Order of two Bloch levels at Γ in a rhombohedral lattice with space group R3̄m

A particle in the infinite continuum has H = −∇² + V, with

V = −0.5 C₁ − 0.4 C₂
C₁ = cos(x + z) + cos(y − z) + cos(x − y − z)
C₂ = cos(2x − y) + cos(x − 2y) + cos(x + y)

The coordinates are the phases bᵢ·r of the conventional cell's reciprocal basis, so ∇² = ∂x² + ∂x∂y + ∂y² + 0.75∂z², with energies in units of ħ²b₁²/2m. Reciprocal vectors G = (h, j, l) have integer entries with j + l − h divisible by 3, and |G|² = h² + hj + j² + 0.75l².

At Bloch vector k = (0, 0, 0), sector A is even under (x, y, z) → (−x, −y, −z), and odd under (−x + y, y, z). Sector B is even under (y, x, −z), and odd under (−y, −x, z). Bound their lowest levels, E_A and E_B, and Δ = E_B − E_A.

Bounds are rounded outwards (lower ones down, upper ones up). Percentages and bounds on Δ come from the printed numbers.

Term by term, V ≥ v = −(0.5×3 + 0.4×3) = −2.7.

Sector A has symmetrized waves of kinetic energy 1.75, 3, 4, …, of which ten are needed.

function | kinetic energy t | mean square
f₁ = cos(x + z) − cos(x − y − z) | 1.75 | 1
f₂ = cos(x − 2y) − cos(x + y) | 3 | 1
f₃ = cos(x − 2z) − cos(x − y + 2z) | 4 | 1
f₄ = cos(2x − z) − cos(2x − 2y + z) | 4.75 | 1
f₅ = cos(2x + 2z) − cos(2x − 2y − 2z) | 7 | 1
f₆ = cos(3x − 2y − z) − cos(3x − y + z) | 7.75 | 1
f₇ = cos(2x − 3y − z) − cos(2x + y + z) | 7.75 | 1
f₈ = cos(x − 3y + z) − cos(x + 2y − z) | 7.75 | 1
f₉ = cos 3x − cos(3x − 3y) | 9 | 1
f₁₀ = cos(2x − 4y) − cos(2x + 2y) | 12 | 1

C₁f₁ = −(1/2) f₂ − (1/2) f₃ + (1/2) f₅
C₂f₁ = −(1/2) f₁ − (1/2) f₄ − (1/2) f₆ − (1/2) f₇
Vf₁ = 0.2 f₁ + 0.25 f₂ + 0.25 f₃ + 0.2 f₄ − 0.25 f₅ + 0.2 f₆ + 0.2 f₇
C₁f₂ = −(1/2) f₁ − (1/2) f₄ + (1/2) f₇ + (1/2) f₈
C₂f₂ = −(1/2) f₂ − (1/2) f₉ + (1/2) f₁₀
Vf₂ = 0.25 f₁ + 0.2 f₂ + 0.25 f₄ − 0.25 f₇ − 0.25 f₈ + 0.2 f₉ − 0.2 f₁₀

So f₁ has energy θ = 1.75 + 0.2 = 1.95, and squared couplings (after normalization) w₂ = 0.25² = 0.0625, w₃ = 0.25² = 0.0625, w₄ = 0.2² = 0.04, w₅ = 0.25² = 0.0625, w₆ = 0.2² = 0.04 and w₇ = 0.2² = 0.04. Orthogonal to f₁ and f₂, H ≥ t + v ≥ 4 − 2.7 = 1.3. So E = 1.2 is a lower bound if the Schur complement of H − E on f₁ and f₂ is nonnegative. Each other function lowers that by at most the product of its couplings over t + v − E, which leaves [[a, b], [b, c]], with
a = 0.75 − 0.0625/0.1 − 0.04/0.85 − 0.0625/3.1 − 0.08/3.85 ≥ 0.037
c = 2 − 0.0625/0.85 − 0.125/3.85 − 0.04/5.1 − 0.04/8.1 ≥ 1.881
|b| = |0.25 − 0.05/0.85 + 0.05/3.85| ≤ 0.205
As a > 0 and ac ≥ b², E_A ≥ 1.2. From above, f₁ + u f₂ has energy (1.95 + 0.5 u + 3.2 u²)/(1 + u²), and u = −0.19 gives E_A ≤ 1.91.

Sector B starts at t = 1.75, 3, 3, …, of which ten are needed.

function | t | mean square
g₁ = sin(x + z) + sin(y − z) | 1.75 | 1
g₂ = sin(2x − y) − sin(x − 2y) | 3 | 1
g₃ = sin(x + y) | 3 | 1/2
g₄ = sin(x − 2z) + sin(y + 2z) | 4 | 1
g₅ = sin(2x − z) + sin(2y + z) | 4.75 | 1
g₆ = sin(2x + 2z) + sin(2y − 2z) | 7 | 1
g₇ = sin(3x − y + z) − sin(x − 3y + z) | 7.75 | 1
g₈ = sin(2x + y + z) + sin(x + 2y − z) | 7.75 | 1
g₉ = sin 3x + sin 3y | 9 | 1
g₁₀ = sin(2x + 2y) | 12 | 1/2

C₁g₁ = (1/2) g₂ + g₃ + (1/2) g₄ + (1/2) g₆
C₂g₁ = −(1/2) g₁ + (1/2) g₅ + (1/2) g₇ + (1/2) g₈
Vg₁ = 0.2 g₁ − 0.25 g₂ − 0.5 g₃ − 0.25 g₄ − 0.2 g₅ − 0.25 g₆ − 0.2 g₇ − 0.2 g₈
C₁g₃ = (1/2) g₁ + (1/2) g₅ + (1/2) g₈
C₂g₃ = (1/2) g₂ + (1/2) g₉ + (1/2) g₁₀
Vg₃ = −0.25 g₁ − 0.2 g₂ − 0.25 g₅ − 0.25 g₈ − 0.2 g₉ − 0.2 g₁₀

Here θ = 1.75 + 0.2 = 1.95, and w₂ = 0.25² = 0.0625, w₃ = 0.5²/2 = 0.125, w₄ = 0.25² = 0.0625, w₅ = 0.2² = 0.04, w₆ = 0.25² = 0.0625, w₇ = 0.2² = 0.04 and w₈ = 0.2² = 0.04. Keeping g₁ and g₃, with E = 0.21 below 3 − 2.7:
a = 1.74 − 0.0625/0.09 − 0.0625/1.09 − 0.04/1.84 − 0.0625/4.09 − 0.08/4.84 ≥ 0.934
c = 1.395 − 0.04/0.09 − 0.0625/1.84 − 0.0625/4.84 − 0.04/6.09 − 0.02/9.09 ≥ 0.894
|b| = |−0.25 − 0.05/0.09 − 0.05/1.84 − 0.05/4.84| ≤ 0.844
As a > 0 and ac ≥ b², E_B ≥ 0.21. From above, g₁ + u g₃ has energy (1.95 − 0.5 u + 1.5 u²)/(1 + 0.5 u²), and u = 0.43 gives E_B ≤ 1.85.

So far −1.7 ≤ Δ ≤ 0.65, which leaves the order open. Now let P project on a sector's n functions of least kinetic energy, listed above or not. Ritz's upper bound ignores the rest. Schur's lower bound keeps the couplings to them, but lowers V to −2.7 among them. Aronszajn's lowers W = V + 2.7 ≥ 0 to WP(PWP)⁻¹PW, and also bounds the second level, which Temple's inequality needs.

sector | n | Ritz (upper) | Schur | Aronszajn | Temple | (upper − best lower)/splitting | time
A | 1 | 1.95 | 0.26 | 0.28 | no bound | 924% | 4 ms
A | 3 | 1.88 | 1.70 | 1.72 | 0.98 | 89% | 3 ms
A | 8 | 1.8314 | 1.8288 | 1.8289 | 1.8204 | 1.4% | 4 ms
A | 20 | 1.82973 | 1.82956 | 1.82957 | 1.82830 | 0.089% | 4 ms
A | 44 | 1.82959014 | 1.82958991 | 1.82958991 | 1.82958616 | 0.00013% | 7 ms
B | 1 | 1.95 | 0.18 | 0.25 | no bound | 941% | 4 ms
B | 3 | 1.77 | 1.16 | 1.19 | no bound | 321% | 4 ms
B | 9 | 1.658 | 1.644 | 1.645 | 1.602 | 7.2% | 4 ms
B | 22 | 1.64909 | 1.64885 | 1.64885 | 1.64674 | 0.13% | 5 ms
B | 50 | 1.64888187 | 1.64888103 | 1.64888104 | 1.64886630 | 0.00046% | 9 ms

Hence −0.18070910 ≤ Δ ≤ −0.18070804, and B is lower. Among all the levels at this k (uncertified), E_A is shared by bands 6 and 7 and E_B is shared by bands 4 and 5.

First-order perturbation theory gives Δ = 0, missing the splitting. Second order gives 1.95 − 0.0625/1.25 − 0.0625/2.25 − 0.04/3 − 0.0625/5.25 − 0.08/6 ≈ 1.83365 for A, which is provably too high, by about 2.2% of |Δ|. For B it gives 1.95 − 0.1875/1.25 − 0.0625/2.25 − 0.04/3 − 0.0625/5.25 − 0.08/6 ≈ 1.73365, which is provably too high, by about 47% of |Δ|.

Against E_B ≈ 1.64888, at n = 9 the Ritz value, 1.65780, is 0.00892 too high and the Schur bound, 1.64486, is 0.00402 too low. The omitted part of the state has mean kinetic energy 9.7 and mean potential −0.5 (uncertified), where the bound assumes −2.7. Giving every omitted function the least of their kinetic energies, 9, makes the Schur bound 1.64282, which multiplies its error by 1.5.